Exactly solvable pieces for the spin-2 Heisenberg model on the Shastry–Sutherland lattice with centred squares, J = (1, 1, 1)

Spins 2 sit on the infinite Shastry–Sutherland lattice with centred squares. Its 2D cell has six sites (A1 to A4, B1, B2), and A2(0,−1) is A2 shifted by (0,−1) cells. Each cell's 18 bonds form three symmetry classes:
class 1, J₁ = 1: A1–A2, A1–A2(0,−1), A1–A3, A1–A3(−1,0), A2–A4, A2–A4(−1,0), A3–A4, A3–A4(0,−1) (making a connected net)
class 2, J₂ = 1: A1–A4(−1,0), A2–A3(0,1) (making dimers)
class 3, J₃ = 1: A1–B1, A1–B2, A2–B1(0,1), A2–B2, A3–B1(1,0), A3–B2, A4–B1(1,1), A4–B2 (spokes, making a connected net)
H = Σ J Sᵢ·Sⱼ counts each bond once, with ħ = 1. Bound the ground-state energy per site, e.

Decimal bounds are rounded outwards (lower ones down, upper ones up). Gaps and percentages come from the printed numbers.

Let cₖ be the mean of ⟨S·S⟩ over class k. The classes have 4/3, 1/3 and 4/3 bonds per site, so e = (4/3)c₁ + (1/3)c₂ + (4/3)c₃. An operator inequality on a small piece, averaged over its symmetry copies, constrains c₁, c₂ and c₃ in any state. Minimizing e under such constraints gives a lower bound. A piece's sites are numbered as listed, and a sum of spins shares its letter with its quantum number.

Single bonds allow −6 ≤ c₁, c₂, c₃ ≤ 4, so e ≥ −18, with the optimum c = (−6, −6, −6).

Stars.
(a) On the four-arm star {B1, A1, A2(0,−1), A3(−1,0), A4(−1,−1)}, K = S₂+S₃+S₄+S₅ and T = S₁+K give S₁·K = (1/2)T(T+1) − (1/2)K(K+1) − 3, with minimum −18 at (K, T) = (8, 6) (next −16 at (7, 5), then −14 at (6, 4)). Its four bonds of class 3 give 4c₃ ≥ −18, which the last optimum's −24 violates.
(b) On the seven-arm star {A1, A2, A3, B1, B2, A2(0,−1), A3(−1,0), A4(−1,0)}, K = S₂+…+S₈ and T = S₁+K give S₁·K = (1/2)T(T+1) − (1/2)K(K+1) − 3, with minimum −30 at (K, T) = (14, 12) (next −28 at (13, 11), then −26 at (12, 10)). Its bonds 1–2, 1–3, 1–6, 1–7 (class 1), 1–8 (class 2) and 1–4, 1–5 (class 3) give 4c₁ + c₂ + 2c₃ ≥ −30, which the last optimum's −42 violates.
By (a) and (b), e = (1/6)(4c₃) + (1/3)(4c₁ + c₂ + 2c₃) ≥ −3 − 10 = −13, now at c = (−17/4, −4, −9/2).

Simplices.
(c) On the triangle {A1, A2, A4(−1,0)}, T = S₁+S₂+S₃ gives S₁·S₂ + S₁·S₃ + S₂·S₃ = (1/2)T(T+1) − 9, with minimum −9 at T = 0 (next −8 at 1, then −6 at 2). Its bonds 1–2, 2–3 (class 1) and 1–3 (class 2) give 2c₁ + c₂ ≥ −9, which the last optimum's −25/2 violates.
(d) The triangle {A1, A2, B2} has the levels of (c). Its bonds 1–2 (class 1) and 1–3, 2–3 (class 3) give c₁ + 2c₃ ≥ −9, which the last optimum's −53/4 violates.
By (c) and (d), e = (1/3)(2c₁ + c₂) + (2/3)(c₁ + 2c₃) ≥ −3 − 6 = −9, now at c = (−9/2, 0, −9/4).

Complete multipartite pieces gain nothing, as c = (−9/2, 0, −9/4) still satisfies all 4 inequalities kept for these pieces, which aren't listed here.

Pieces with weighted inner bonds.
(e) On the bow tie {A1, A2, A4(−1,0), A3, A2(0,−1)}, K = S₂+S₃, L = S₄+S₅, M = K+L and T = S₁+M give 3S₁·M + 3S₄·S₅ + 2S₂·S₃ = (3/2)T(T+1) − (3/2)M(M+1) + (3/2)L(L+1) + K(K+1) − 39, with minimum −45 at (K, L, M, T) = (2, 1, 3, 1), (2, 2, 4, 2), (3, 1, 4, 2) and (3, 2, 5, 3) (next −43). Its bonds 1–2, 1–4, 1–5, 2–3 (class 1) and 1–3, 4–5 (class 2), counted with their weights, give 11c₁ + 6c₂ ≥ −45, which the last optimum's −99/2 violates.
(f) On the square pyramid {B1, A1, A4(−1,−1), A2(0,−1), A3(−1,0)}, K = S₂+S₃, L = S₄+S₅, M = K+L and T = S₁+M give 5S₁·M + 2K·L = (5/2)T(T+1) − (3/2)M(M+1) − L(L+1) − K(K+1) − 15, with minimum −70 at (K, L, M, T) = (4, 4, 4, 2) and (4, 4, 5, 3) (next −68 at (4, 4, 3, 1) and (4, 4, 6, 4)). Its bonds 2–4, 2–5, 3–4, 3–5 (class 1) and 1–2, 1–3, 1–4, 1–5 (class 3), counted with their weights, give 8c₁ + 20c₃ ≥ −70, which the last optimum's −81 violates.
(g) On the three-triangle windmill {A1, A2, B2, B1, A3(−1,0), A3, A2(0,−1)}, K = S₂+S₃, L = S₄+S₅, M = S₆+S₇, N = K+L+M and T = S₁+N give 3S₁·N + 3S₆·S₇ + 2S₄·S₅ + 2S₂·S₃ = (3/2)T(T+1) − (3/2)N(N+1) + (3/2)M(M+1) + L(L+1) + K(K+1) − 51, with minimum −63 at (K, L, M, N, T) = (2, 2, 1, 5, 3), (2, 2, 2, 6, 4), (2, 3, 1, 6, 4), (2, 3, 2, 7, 5) and others (next −61). Its bonds 1–2, 1–5, 1–6, 1–7 (class 1), 6–7 (class 2) and 1–3, 1–4, 2–3, 4–5 (class 3), counted with their weights, give 12c₁ + 3c₂ + 10c₃ ≥ −63, which the last optimum's −153/2 violates.
By (e), (f) and (g), e = (4/225)(11c₁ + 6c₂) + (13/450)(8c₁ + 20c₃) + (17/225)(12c₁ + 3c₂ + 10c₃) ≥ −4/5 − 91/45 − 119/25 = −1706/225, now at c = (−11/5, −52/15, −131/50).

Trial states give upper bounds.
Point the spins in a plane, with A1 at 0°, A2 at 90°, A3 at 90°, A4 at 0°, B1 at 135°, B2 at 225°, and turn them by 180° and 180° per cell along the two axes. Then c₁ = 4cos 90°, c₂ = 4cos 180° and c₃ = 4cos 135°, so e ≤ −5.1045.
Put A2 and A3 down and A1, A4, B1 and B2 up in every cell. Then 8 of 8, 0 of 2 and 4 of 8 bonds are antiparallel, so c = (−4, 4, 0) and e ≤ −4.
On each antiparallel bond, with i up and j down, now apply exp(−2iθ SˣᵢSʸⱼ), and write s = sin θ, u = cos θ. These gates commute, and a partner of spin S shortens a site's mean spin by u^(2S). Summing 2S over a site's partners gives m = 16 (A1, A4), 24 (A2, A3) and 8 (B1, B2). With g = uᵐ⁻¹, a gated bond's ⟨S·S⟩ is multiplied by gᵢgⱼ + s(gᵢ + gⱼ), and any other's by u^(2S) for each partner that its ends don't share:
  c₁ = −4u³⁸ − 4su¹⁵ − 4su²³
  c₂ = 2u¹⁶ + 2u³²
  c₃ = 2u⁸ − 2u³⁰ − 2su⁷ − 2su²³
At s = 0.07, c ≈ (−4.17807, 3.77176, −0.16677) and e ≤ −4.5358.
Or isolate the square pyramid {B2, A1, A4, A2, A3}, repeated in every cell, and leave the other spin unpolarized. Rotation-averaged ground states make all other bonds vanish. On {B2, A1, A4, A2, A3}, K = S₂+S₃, L = S₄+S₅ and T = S₁+K+L give S₁·K + S₁·L + K·L = (1/2)T(T+1) − (1/2)L(L+1) − (1/2)K(K+1) − 3, with minimum −23 at (K, L, T) = (4, 4, 0). So e ≤ (−23)/6 = −23/6 < −3.8333.

Each row keeps the pieces above it, except in the last column. Gaps run from the exact fractions above to the −5.1045 of the coplanar state, relative to its magnitude.
pieces added | inequalities kept for these pieces (the strongest for each left side) | e ≥ | gap | e ≥ from these and single bonds
single bonds | 6 | −18.0000 | 253% | −18.0000
stars | 16 | −13.0000 | 155% | −13.0000
simplices | 2 | −9.0000 | 76% | −9.0000
complete multipartite pieces | 4 | −9.0000 | 76% | −14.6667
pieces with weighted inner bonds | 358 | −7.5823 | 49% | −7.5823
The last column also rests on:
  c₁ + c₂ + 2c₃ ≥ −20, from equal weights on the square {A1, A2, B2, A4(−1,0)} (opposite corners first)
  4c₁ + 2c₃ ≥ −28, from equal weights on the complete bipartite graph of 2 + 3 sites {A1, A4, A2, A3, B2}
  for complete multipartite pieces, e = (1/6)c₃ + (1/3)(c₁ + c₂ + 2c₃) + (1/4)(4c₁ + 2c₃) ≥ −1 − 20/3 − 7 = −44/3
Of the inequalities kept in all rows together, 371 aren't printed above, as no bound in the table needs them.

So −7.5823 ≤ e ≤ −5.1045. The coplanar state, with c ≈ (0, −4, −2.8284), leaves slack 21.0000 in (e), 13.4320 in (f) and 22.7160 in (g). Multiplied by 4/225, 13/450 and 17/225, that is 15%, 16% and 69% of the gap of 2.4778. With e ≤ −5.1045, single bonds and the lettered inequalities force c₁ ≤ 1.953; −4.282 ≤ c₃ ≤ 1.297.